A one-dimensional cluster A₂BC with contact forces

The real line holds two bosons A of mass 5, one particle B of mass 5 and one particle C of mass 9. H = Σpᵢ²/2mᵢ + Σgᵢⱼδ(xᵢ − xⱼ) over six pairs (ħ = 1), where g(AA) = −4, g(AB) = −2, g(AC) = 0 and g(BC) = −1. Is A₂BC stable, and where is the bottom E of its spectrum?

Decimal bounds, including those on the margin of stability, are rounded outwards (lower ones down, upper ones up). Percentages come from the printed bounds.

A pair of reduced mass μ has the cusp exp(−κ|x|), with κ = −μg: κ(AA) = 4 × 5/2 = 10, κ(AB) = 2 × 5/2 = 5, κ(AC) = 0 × 45/14 = 0 and κ(BC) = 1 × 45/14 = 45/14. So A₂ is bound at −½ × 10 × 4 = −20, AB is bound at −½ × 5 × 2 = −5 and BC is bound at −½ × 45/14 × 1 = −45/28.

Hall–Post: the internal kinetic energy is the sum of the pairs' relative ones with weights (mᵢ + mⱼ)/24, and each weight divides that pair's energy. That gives E ≥ −20/(5/12) − 2 × 5/(5/12) − (45/28)/(7/12) = −3663/49 ≥ −74.7552.

Barta: E is at least the least Hψ/ψ of any positive ψ. The product ψ of the six cusps cancels every δ, and decays in each gap at the rate a = Σκ of the pairs spanning it. With vᵢ = −∂ᵢ ln ψ/mᵢ, the six orderings up to reflection have
ordering | a | v | Hψ/ψ = −Σ½mv² | probability
AABC | 15, 10, 45/14 | −3, 1, 19/14, 5/14 | −45/2 − 5/2 − 1805/392 − 225/392 = −845/28 | 3/8
AACB | 15, 10, 185/14 | −3, 1, −5/14, 37/14 | −45/2 − 5/2 − 225/392 − 6845/392 = −1205/28 | 27/296
ABAC | 15, 255/14, 45/14 | −3, −9/14, 3, 5/14 | −45/2 − 405/392 − 45/2 − 225/392 = −1305/28 | 7/34
ABCA | 15, 255/14, 15 | −3, −9/14, 5/14, 3 | −45/2 − 405/392 − 225/392 − 45/2 = −1305/28 | 3/68
ACAB | 15, 255/14, 185/14 | −3, −5/14, 1, 37/14 | −45/2 − 225/392 − 5/2 − 6845/392 = −1205/28 | 63/1258
BAAC | 185/14, 255/14, 45/14 | −37/14, −1, 3, 5/14 | −6845/392 − 5/2 − 45/2 − 225/392 = −1205/28 | 147/629
The least value, in ABAC and ABCA, proves E ≥ −1305/28 ≥ −46.6072. The probabilities go as 1/Πa, and averaging gives E ≤ −1095/28 ≤ −39.1071.

The v need not be a gradient. Squaring ∂ᵢ + mᵢvᵢ proves E ≥ −max Σ½mv² whenever the separation speeds of two neighbours, before and after their exchange, add up to at least −2g: 8 for AA, 4 for AB, 0 for AC and 2 for BC. The optimum rounds to this, with v reversed and negated in mirror images.
ordering | v | Σ½mv²
AABC | −3.5, 0.5, 1.58, 0.78 | 40.2288
AACB | −2.93, 1.07, −0.33, 2.47 | 40.0668
ABAC | −3, −0.35, 2.57, 0.42 | 40.1123
ABCA | −2.92, −0.53, 0.47, 2.62 | 40.1733
ACAB | −2.83, −0.41, 0.99, 2.6 | 40.12895
BAAC | −2.49, −1.14, 2.86, 0.44 | 40.06945
In BAAC, for instance, BA has 1.35 + 2.65 = 4 with ABAC, AA has 2 × 4 = 8 and AC has −2.42 + 2.42 = 0 with BACA. Hence E ≥ −40.2288.

For an upper bound, let the rate in a gap depend freely on the two groups that it separates: a = 15.7 for A–ABC, 12.8 for B–A₂C, 4.7 for C–A₂B, 12.3 for A₂–BC and 18.2 for AB–AC.
ordering | probability | v | Σ½mv² | contacts Σga
AABC | 0.3010 | −3.14, 0.68, 1.52, 47/90 | 32.81 | −62.8 − 24.6 − 4.7 = −92.1
AACB | 0.1105 | −3.14, 0.68, −1/18, 2.56 | 42.20 | −62.8 − 12.8 = −75.6
ABAC | 0.2034 | −3.14, −0.5, 2.7, 47/90 | 44.73 | −31.4 − 36.4 = −67.8
ABCA | 0.0609 | −3.14, −0.5, 5/18, 3.14 | 50.27 | −31.4 − 18.2 = −49.6
ACAB | 0.0747 | −3.14, −5/18, 1.08, 2.56 | 44.30 | −25.6
BAAC | 0.2495 | −2.56, −1.08, 2.7, 47/90 | 38.75 | −25.6 − 72.8 = −98.4
The unrounded entries give E ≤ −39.6752, and sums of 3, 8 and 24 such functions, with identical particles told apart and then symmetrized, give −39.7491, −39.8159 and −39.8362 (1.3 s).

Against E ≤ −39.8362, relative gaps are 88% for Hall–Post, 17% for Barta and 0.73% for the unrounded v, whose bound is −40.1282 (20 ms). Uncertified, the optimum's multipliers (and the trial state) give probability 0.245 (0.281) to AABC, 0.262 (0.254) to BAAC and 0.218 (0.205) to ABAC, the trial state's three likeliest orderings, while ⟨δ⟩ is 11.07 (11.02) for AA, 7.86 (7.86) for AB, 3.16 (3.42) for AC and 4.54 (4.12) for BC.

The same bound on the fragments gives thresholds of at least −37.6632 for C + A₂B, −605/28 for A₂ + BC, at least −20.0001 for B + A₂C, at least −7.0975 for A + ABC and −5 for AB + AC. So A₂BC is stable, by at least 2.1730, or about 5.5% of |E|.